An electron in a nanocrystal of tetrahedral symmetry with 8 facets

In nm, the crystal is cut out by x + y − z ≤ 6 and x + y + z ≤ 5, with their images under permutations of x, y and z and changes of two signs. Bound the lowest eigenvalue λ of the continuum −∇² with hard walls, and the confinement energy 38.1λ/m meV for an effective mass of m = 0.1 electron masses.

Bounds are rounded outwards (lower ones down, upper ones up). Gaps, percentages and energies in meV come from the printed bounds.

facet | copies | corners | area | distance from (0, 0, 0) | copies×area/distance
x + y − z = 6 | 4 | (1/2, 1/2, −5), (1/2, 5, −1/2), (5, 1/2, −1/2) | 81√3/8 | 2√3 | 81/4
x + y + z = 5 | 4 | (5, −1/2, 1/2), (5, 1/2, −1/2), (1/2, 5, −1/2), (−1/2, 5, 1/2), (−1/2, 1/2, 5), (1/2, −1/2, 5) | 157√3/8 | 5√3/3 | 471/10

The volume is 81 + 785/6 = 1271/6, and a ball of that volume has a lower level (Faber–Krahn), so λ ≥ 0.7217. A trial state that is constant on scaled copies of the surface gives λ ≤ π²Σ(area/distance)/(3×volume) ≈ π²×67.350/(3×211.83), at most 1.046.

The section at height z or −z has the area S = 50 − 2z² for 0 ≤ z ≤ 1/2 and 60 − 22z + 2z² for 1/2 ≤ z ≤ 5. By Faber–Krahn in the plane it costs at least V = (2.4048255…)²π/S, so the lowest level of −f″ + Vf is a lower bound. With each slab's least V, integrate −f″ + Vf = 0.657f downwards from f(5) = 0:

down to z | largest S | V ≥ | −f′/f
4.75 | 0.6250 | 29.0 | 6.12
4.5 | 1.500 | 12.1 | 3.76
4.25 | 2.625 | 6.92 | 2.81
4 | 4.000 | 4.54 | 2.25
3.75 | 5.625 | 3.22 | 1.86
3.5 | 7.500 | 2.42 | 1.58
3.25 | 9.625 | 1.88 | 1.36
3 | 12.00 | 1.51 | 1.17
2.75 | 14.63 | 1.24 | 1.02
2.5 | 17.50 | 1.03 | 0.889
2.25 | 20.63 | 0.880 | 0.773
2 | 24.00 | 0.757 | 0.669
1.75 | 27.63 | 0.657 | 0.573
1.5 | 31.50 | 0.576 | 0.484
1.25 | 35.63 | 0.509 | 0.398
1 | 40.00 | 0.454 | 0.316
0.75 | 44.63 | 0.407 | 0.234
0.5 | 49.50 | 0.367 | 0.152
0.25 | 49.88 | 0.364 | 0.076
0 | 50.00 | 0.363 | 0.0017

With no node and f still growing at the middle, λ ≥ 0.657. Among states even under x ↔ y and x ↔ −y, Liu's Crouzeix–Raviart bound (9024 faces) puts the first two levels above 0.757 and 1.39. Given the second, Lehmann–Goerisch turns each Ritz upper bound into a lower one, here with polynomials on 46 tetrahedra:

degree | functions | lower | upper | gap/upper | time
2 | 57 | 0.778 | 0.856 | 9.1% | 20 ms
3 | 196 | 0.8215 | 0.8235 | 0.24% | 30 ms
4 | 470 | 0.82260 | 0.82272 | 0.015% | 70 ms
6 | 1607 | 0.8226673 | 0.8226769 | 0.0012% | 0.3 s

With 0.8226673 ≤ λ ≤ 0.8226769, the energy is 313.436 to 313.440 meV, of which Faber–Krahn proves 88% and the slices 80%. The lowest level that is odd under x ↔ y lies in [1.6306, 1.6320], by the same method, so it is 307.81 to 308.36 meV higher.